NH⁷⁺ at a bond length of 0.4: bounding the mean inverse distance from the nucleus of charge 1 from both sides by a moment bootstrap

An electron moves around two fixed nuclei on the z axis: A, of charge 7, at z = −0.2, and B, of charge 1, at z = 0.2. Its distances are a from A and b from B. E is the ground-state energy. In atomic units, without the constant Coulomb energy between A and B,
  H = −∇²/2 + V, with V = −7/a − 1/b.
Take it as known from a trial state that E ≤ −26.9984. The trial state's other means are not bounds, however. The task is to bound the mean inverse distance from the nucleus of charge 1 in the exact state, without a basis set.

The configurations are |a − b| ≤ 0.4 ≤ a + b. Let c = (a² + b² − 0.16)/(2ab), the cosine of the angle between the directions to A and B. The lowest state is unique and has no nodes, so it is a function of a and b. With Δ = ∇²,
  |∇a|² = 1, |∇b|² = 1, ∇a·∇b = c, Δa = 2/a, Δb = 2/b.
The quantity to bound is the mean of O = 1/b. In the trial state, which comes from a large variational calculation, this mean is about 2.534 (computed).

Let ψ be the lowest state, ⟨X⟩ the mean of X with weight |ψ|², and g = ∇ ln ψ. For any function f, ⟨f(H − E)⟩ = 0, which after integrating by parts reads
  ⟨f|g|²/2 + f(V − E) − Δf/4⟩ = 0.
For any vector field Y, integrating by parts gives
  ⟨Y·g + div Y/2⟩ = 0,
where div(h∇v) = ∇h·∇v + hΔv. Here Y and ∇f must stay bounded near the charges, have no jumps, and grow at most like a power, so that no boundary term is left. The bootstrap keeps a few of these identities, forgets that they come from a wave function, and allows any probability distribution of the configuration and of g that satisfies them. The bound is the most extreme mean of any allowed distribution. An identity that this distribution already satisfies can't improve it alone. One that it violates may not either, if other distributions tie with it. To prove a bound, add the identities with multipliers, so that f and Y become sums. Completing the square in g gives
  ⟨f(V − E) − Δf/4 + div Y/2 − |Y|²/(2f)⟩ ≤ 0, provided that f ≥ 0.
As f ≥ 0, this stays true with E raised to −26.9984. Call the function in these brackets U. Then if O + U ≥ C everywhere, ⟨O⟩ ≥ C, and if O − U ≤ C everywhere, ⟨O⟩ ≤ C. “Proved” means that this was verified rigorously for all configurations by Bernstein subdivision. Proved bounds are rounded outwards. Limits are for ε → 0⁺, and a vanishing probability can still add to a mean that is large there. The distributions are rounded, so they meet even the kept identities only to within about 3% of their terms.

Each round scans a list of 26 simple identities (27 for the upper bound) for single additions, taking each f with its matching Y. It also looks for groups, by adding all the identities up to some degree and, if they gain, dropping the least useful in turn. It sets aside additions that gain too little, are numerically doubtful, or would bring more than 6 new identities or 14 in all. Of the rest it keeps the one with the largest estimate of ln(old gap/new gap)/(n + 1), even if another has a better bound. Here n is the number of identities added, and the gap is to the trial state's mean of O. Any other additions shown are picked afterwards, and only if their bounds are worse and don't nearly tie. The tests on the distributions also come afterwards, and play no part in the choice.

First the lower bound. Start with (1), (2) and (3):
  (1) f = 1: ⟨|g|²⟩/2 − 7⟨1/a⟩ − ⟨1/b⟩ − E = 0.
  (2) Y = ∇a: ⟨∇a·g⟩ + ⟨1/a⟩ = 0.
  (3) Y = ∇b: ⟨∇b·g⟩ + ⟨1/b⟩ = 0.
With f = 1 and Y = 7∇a, ⟨O⟩ ≥ 2.498 is proved.
The allowed distribution with the smallest ⟨O⟩ is about this one (computed), which no wave function has:
  probability 0.676 at a = 0.2, b = 0.6 (on the axis, on the side of A), with g = −7∇a
  probability 0.28 at a = 0.1, b = 0.3 (between A and B, on the side of A), with g = −7∇a
  probability 0.044 at a = 0.3, b = 0.1 (between A and B, on the side of B), with g = −7∇a
  probability 0.69ε at a = ε, b = 0.4 + ε (at A), with g = −7∇a

Round 1. Some of the candidate identities, tested on this distribution with E = −26.9984:
  (4) f = a: ⟨a|g|²⟩/2 − ⟨1/a⟩/2 − 7 − ⟨a/b⟩ − E⟨a⟩ = 0.
    Here the left side is 4.32 − 3.51 − 7.00 − 0.45 + 4.76 ≈ −1.88.
  (5) Y = a∇a: ⟨a∇a·g⟩ + 3/2 = 0.
    Here the left side is −1.23 + 1.50 ≈ 0.27.
  (6) Y = a∇b: ⟨a∇b·g⟩ + ⟨a/b⟩ + ⟨c⟩/2 = 0.
    Here the left side is −0.658 + 0.451 + 0.176 ≈ −0.031.
  (7) f = b: ⟨b|g|²⟩/2 − ⟨1/b⟩/2 − 1 − 7⟨b/a⟩ − E⟨b⟩ = 0.
    Here the left side is 12.1 − 1.3 − 1.0 − 22.1 + 13.3 ≈ 1.0.
  (8) Y = b∇a: ⟨b∇a·g⟩ + ⟨b/a⟩ + ⟨c⟩/2 = 0.
    Here the left side is −3.46 + 3.16 + 0.18 ≈ −0.12.
  (9) f = a²: ⟨a²|g|²⟩/2 − 3/2 − ⟨a²/b⟩ − 7⟨a⟩ − E⟨a²⟩ = 0.
    Here the left side is 0.83 − 1.50 − 0.09 − 1.23 + 0.91 ≈ −1.08.
  (10) Y = a²∇a: ⟨a²∇a·g⟩ + 2⟨a⟩ = 0.
    Here the left side is −0.237 + 0.353 ≈ 0.116.
  (11) Y = a²∇b: ⟨a²∇b·g⟩ + ⟨a²/b⟩ + ⟨ac⟩ = 0.
    Here the left side is −0.142 + 0.094 + 0.094 ≈ 0.046.
  (12) Y = b∇b: ⟨b∇b·g⟩ + 3/2 = 0.
    Here the left side is −2.22 + 1.50 ≈ −0.72.
  (13) f = ab: ⟨ab|g|²⟩/2 − ⟨a/b⟩/2 − ⟨b/a⟩/2 − ⟨a⟩ − 7⟨b⟩ − ⟨c⟩/2 − E⟨ab⟩ = 0.
    Here the left side is 2.23 − 0.23 − 1.58 − 0.18 − 3.46 − 0.18 + 2.45 ≈ −0.95.
  (14) Y = ab∇a: ⟨ab∇a·g⟩ + 3⟨b⟩/2 + ⟨ac⟩/2 = 0.
    Here the left side is −0.636 + 0.741 + 0.047 ≈ 0.152.
  (15) Y = ab∇b: ⟨ab∇b·g⟩ + 3⟨a⟩/2 + ⟨bc⟩/2 = 0.
    Here the left side is −0.500 + 0.265 + 0.159 ≈ −0.076.
Adding identities to those kept so far would give (computed):
  (4), (5) and (6): no gain (meaning under about 1% of what is left to gain)
  (9), (10) and (11): no gain
  (13), (14) and (15): no gain
  (5), (7), (8) and (12): ⟨O⟩ ≥ 2.521
Keep (5), (7), (8) and (12). Leaving one of them out would give, for example (computed):
  (5), (7) and (8) alone: ⟨O⟩ ≥ 2.516
  (7), (8) and (12) alone: ⟨O⟩ ≥ 2.501
With f = 1.0038 + 0.4082b and Y = (6.97 − 0.027a + 3b)∇a + (0.2255 + 0.02b)∇b, ⟨O⟩ ≥ 2.5203 is proved.
The allowed distribution with the smallest ⟨O⟩ is about this one (computed), which no wave function has:
  probability 0.39 at a = 0.121, b = 0.363 (on the side of A), with g = −6.99∇a − 0.2∇b
  probability 0.38 at a = 0.207, b = 0.607 (on the axis, on the side of A), with g = −7.02∇a − 0.19∇b
  probability 0.12 at a = 0.64, b = 0.24 (on the axis, on the side of B), with g = −6.96∇a − 0.21∇b
  probability 0.11 at a = 0.06, b = 0.34 (between A and B, on the side of A), with g = −6.99∇a − 0.2∇b

Round 2. Some of the candidate identities, tested on this distribution with E = −26.9984:
  (4) as above.
    Here the left side is 5.31 − 3.54 − 7.00 − 0.60 + 5.65 ≈ −0.18.
  (6) as above.
    Here the left side is −1.03 + 0.60 + 0.16 ≈ −0.27.
  (13) as above.
    Here the left side is 2.18 − 0.30 − 1.48 − 0.21 − 3.07 − 0.16 + 2.31 ≈ −0.73.
  (14) as above.
    Here the left side is −0.611 + 0.658 + 0.071 ≈ 0.118.
  (9) as above.
    Here the left side is 1.83 − 1.50 − 0.25 − 1.46 + 1.93 ≈ 0.55.
  (10) as above.
    Here the left side is −0.512 + 0.419 ≈ −0.093.
  (15) as above.
    Here the left side is −0.446 + 0.314 + 0.100 ≈ −0.032.
Adding identities to those kept so far would give (computed):
  (4) and (6): ⟨O⟩ ≥ 2.5232
  (4), (6), (9), (10), (13) and (14): ⟨O⟩ ≥ 2.5280
  (13), (14) and (15): ⟨O⟩ ≥ 2.5223
  (6): ⟨O⟩ ≥ 2.5219
Keep (4), (6), (9), (10), (13) and (14). Leaving one of them out would give, for example (computed):
  (4), (6), (9), (13) and (14) alone: ⟨O⟩ ≥ 2.5262
  (4), (6), (10), (13) and (14) alone: ⟨O⟩ ≥ 2.5263
With f = 1.29113 − 0.16a + 0.4038b − 0.485a² + 0.55ab and Y = (8.919 − 1.7a + 3.2b − 3.7a² + 4ab)∇a + (0.2522 + 0.546a − 0.02b)∇b, ⟨O⟩ ≥ 2.5278 is proved.
One more round was tried, but did not end in a better proved bound.

Now the upper bound. Start with (1), (2) and (3).
With f = 0.285 and Y = 2∇a + 1.3∇b, ⟨O⟩ ≤ 11.5 is proved.
The allowed distribution with the largest ⟨O⟩ is about this one (computed), which no wave function has:
  probability 1 at a = 0.2, b = 0.6 (on the axis, on the side of A), with g = −7.02∇a − 4.56∇b
  probability 9.5ε at a = 0.4 + ε, b = ε (at B), with g = −7.02∇a − 4.56∇b
  probability 6.2ε at a = ε, b = 0.4 + ε (at A), with g = −7.02∇a − 4.56∇b

Round 1. Some of the candidate identities, tested on this distribution with E = −26.9984:
  (9) as above.
    Here the left side is 2.68 − 1.50 − 1.59 − 1.40 + 1.08 ≈ −0.73.
  (10) as above.
    Here the left side is −0.463 + 0.400 ≈ −0.063.
  (11) as above.
    Here the left side is −0.46 + 1.59 + 0.20 ≈ 1.33.
  (13) as above.
    Here the left side is 8.05 − 2.07 − 2.74 − 0.20 − 4.20 − 0.50 + 3.24 ≈ 1.58.
  (14) as above.
    Here the left side is −1.39 + 0.90 + 0.10 ≈ −0.39.
  (15) as above.
    Here the left side is −1.39 + 0.30 + 0.30 ≈ −0.79.
  (7) as above.
    Here the left side is 40.2 − 5.6 − 1.0 − 38.4 + 16.2 ≈ 11.4.
  (8) as above.
    Here the left side is −6.95 + 5.48 + 0.50 ≈ −0.97.
  (12) as above.
    Here the left side is −6.95 + 1.50 ≈ −5.45.
  (4) as above.
    Here the left side is 13.4 − 5.6 − 7.0 − 4.1 + 5.4 ≈ 2.1.
  (5) as above.
    Here the left side is −2.32 + 1.50 ≈ −0.82.
  (6) as above.
    Here the left side is −2.32 + 4.13 + 0.50 ≈ 2.31.
Adding identities to those kept so far would give (computed):
  (13), (14) and (15): no gain
  (9), (10) and (11): ⟨O⟩ ≤ 3.5
  (7), (8) and (12): ⟨O⟩ ≤ 4.4
  (4), (5) and (6): ⟨O⟩ ≤ 4.1
Keep (9), (10) and (11). Leaving one of them out would give, for example (computed):
  (9) and (10) alone: no gain
  (9) and (11) alone: ⟨O⟩ ≤ 3.9
With f = 0.35 + 0.27a² and Y = (2.5 − 6a²)∇a + (0.173 + 7.7a²)∇b, ⟨O⟩ ≤ 3.55 is proved.
The allowed distribution with the largest ⟨O⟩ is about this one (computed), which no wave function has:
  probability 0.661 at a = 0.133, b = 0.533 (on the axis, on the side of A), with g = −6.75∇a − 0.87∇b
  probability 0.31 at a = 0.18, b = 0.22 (between A and B, on the side of A), with g = −6.43∇a − 1.2∇b
  probability 0.016 at a = 1.39, b = 1.42 (on the side of A), with g = 10.4∇a − 17.3∇b
  probability 0.013 at a = 0.385, b = 0.015 (between A and B, on the side of B), with g = −4.13∇a − 3.37∇b

Round 2. Some of the candidate identities, tested on this distribution with E = −26.9984:
  (12) as above.
    Here the left side is −2.49 + 1.50 ≈ −0.99.
  (6) as above.
    Here the left side is −0.537 + 0.768 + 0.177 ≈ 0.408.
  (7) as above.
    Here the left side is 11.9 − 1.8 − 1.0 − 21.3 + 12.0 ≈ −0.2.
  (8) as above.
    Here the left side is −3.18 + 3.04 + 0.18 ≈ 0.04.
  (5) as above.
    Here the left side is −1.10 + 1.50 ≈ 0.40.
Adding identities to those kept so far would give (computed):
  (12): ⟨O⟩ ≤ 3.31
  (6): ⟨O⟩ ≤ 3.36
  (7), (8) and (12): ⟨O⟩ ≤ 3.20
  (6) and (12): ⟨O⟩ ≤ 2.98
  (5): ⟨O⟩ ≤ 3.38
Keep (6) and (12). With f = 0.431 + 0.08a² and Y = (3.04 − 3.9a²)∇a + (0.3 + 1.5a − 0.64b + 3.4a²)∇b, ⟨O⟩ ≤ 3 is proved.
The allowed distribution with the largest ⟨O⟩ is about this one (computed), which no wave function has:
  probability 0.755 at a = 0.118, b = 0.402 (on the side of A), with g = −6.91∇a − 0.62∇b
  probability 0.2 at a = 0.336, b = 0.617 (on the side of A), with g = −5.91∇a − 1.8∇b
  probability 0.039 at a = 0.69, b = 0.54 (on the side of B), with g = −2.52∇a − 5.56∇b
  probability 0.006 at a = 0.49, b = 0.09 (on the axis, on the side of B), with g = −4.67∇a − 3.98∇b
  probability 0.63ε at a = 0.4 + ε, b = ε (at B), with g = −5.44∇a − 3.25∇b

Round 3. Some of the candidate identities, tested on this distribution with E = −26.9984:
  (16) f = a²b: ⟨a²b|g|²⟩/2 − ⟨a²/b⟩/2 − 3⟨b⟩/2 − ⟨a²⟩ − 7⟨ab⟩ − ⟨ac⟩ − E⟨a²b⟩ = 0.
    Here the left side is 0.796 − 0.107 − 0.673 − 0.053 − 0.645 − 0.094 + 0.764 ≈ −0.012.
  (17) Y = a²b∇a: ⟨a²b∇a·g⟩ + 2⟨ab⟩ + ⟨a²c⟩/2 = 0.
    Here the left side is −0.204 + 0.184 + 0.018 ≈ −0.002.
  (18) Y = a²b∇b: ⟨a²b∇b·g⟩ + 3⟨a²⟩/2 + ⟨abc⟩ = 0.
    Here the left side is −0.176 + 0.080 + 0.051 ≈ −0.045.
  (19) Y = b²∇a: ⟨b²∇a·g⟩ + ⟨b²/a⟩ + ⟨bc⟩ = 0.
    Here the left side is −1.50 + 1.28 + 0.17 ≈ −0.05.
  (20) Y = b²∇b: ⟨b²∇b·g⟩ + 2⟨b⟩ = 0.
    Here the left side is −0.800 + 0.897 ≈ 0.097.
  (5) as above.
    Here the left side is −1.33 + 1.50 ≈ 0.17.
Adding identities to those kept so far would give (computed):
  (16), (17) and (18): ⟨O⟩ ≤ 2.69
  (19): ⟨O⟩ ≤ 2.97
  (20): ⟨O⟩ ≤ 2.97
  (5): ⟨O⟩ ≤ 2.95
Keep (16), (17) and (18). Leaving one of them out would give, for example (computed):
  (16) and (18) alone: ⟨O⟩ ≤ 2.96
  (16) and (17) alone: ⟨O⟩ ≤ 2.95
With f = 0.7142 + 0.096a² + 0.3a²b and Y = (5 − 6.6a² + 13a²b)∇a + (0.197 + 1.5a − 0.2b + 6a² − 11a²b)∇b, ⟨O⟩ ≤ 2.701 is proved.
The allowed distribution with the largest ⟨O⟩ is about this one (computed), which no wave function has:
  probability 0.46 at a = 0.13, b = 0.443 (on the side of A), with g = −6.94∇a − 0.45∇b
  probability 0.35 at a = 0.37, b = 0.51 (on the side of A), with g = −6.69∇a − 0.94∇b
  probability 0.16 at a = 0.15, b = 0.25 (between A and B, on the side of A), with g = −6.86∇a − 0.62∇b
  probability 0.03 at a = 0.02, b = 0.42 (on the axis, on the side of A), with g = −7∇a − 0.2∇b
  probability 0.26ε at a = 0.4 + ε, b = ε (at B), with g = −5.41∇a − 2.41∇b

Round 4. Some of the candidate identities, tested on this distribution with E = −26.9984:
  (21) f = b²: ⟨b²|g|²⟩/2 − 3/2 − 7⟨b²/a⟩ − ⟨b⟩ − E⟨b²⟩ = 0.
    Here the left side is 5.08 − 1.50 − 8.90 − 0.43 + 5.31 ≈ −0.44.
  (19) as above.
    Here the left side is −1.41 + 1.27 + 0.18 ≈ 0.04.
  (5) as above.
    Here the left side is −1.52 + 1.50 ≈ −0.02.
  (7) as above.
    Here the left side is 11.1 − 1.3 − 1.0 − 20.6 + 11.7 ≈ −0.1.
  (8) as above.
    Here the left side is −3.10 + 2.95 + 0.15 ≈ 0.00.
  (20) as above.
    Here the left side is −0.773 + 0.870 ≈ 0.097.
Adding identities to those kept so far would give (computed):
  (5): ⟨O⟩ ≤ 2.690
  (7) and (8): ⟨O⟩ ≤ 2.659
  (8): no gain
  (19), (20) and (21): ⟨O⟩ ≤ 2.600
Keep (19), (20) and (21). Leaving one of them out would give, for example (computed):
  (19) and (21) alone: ⟨O⟩ ≤ 2.637
  (20) and (21) alone: ⟨O⟩ ≤ 2.637
With f = 0.8499 − 0.168a² − 0.6b² + 1.05a²b and Y = (5.87 − 8.7a² − 3.7b² + 20a²b)∇a + (0.3326 + 1.2a − 1.22b + 6.9a² + 0.5b² − 13a²b)∇b, ⟨O⟩ ≤ 2.603 is proved.

Together, 2.5278 ≤ ⟨O⟩ ≤ 2.603.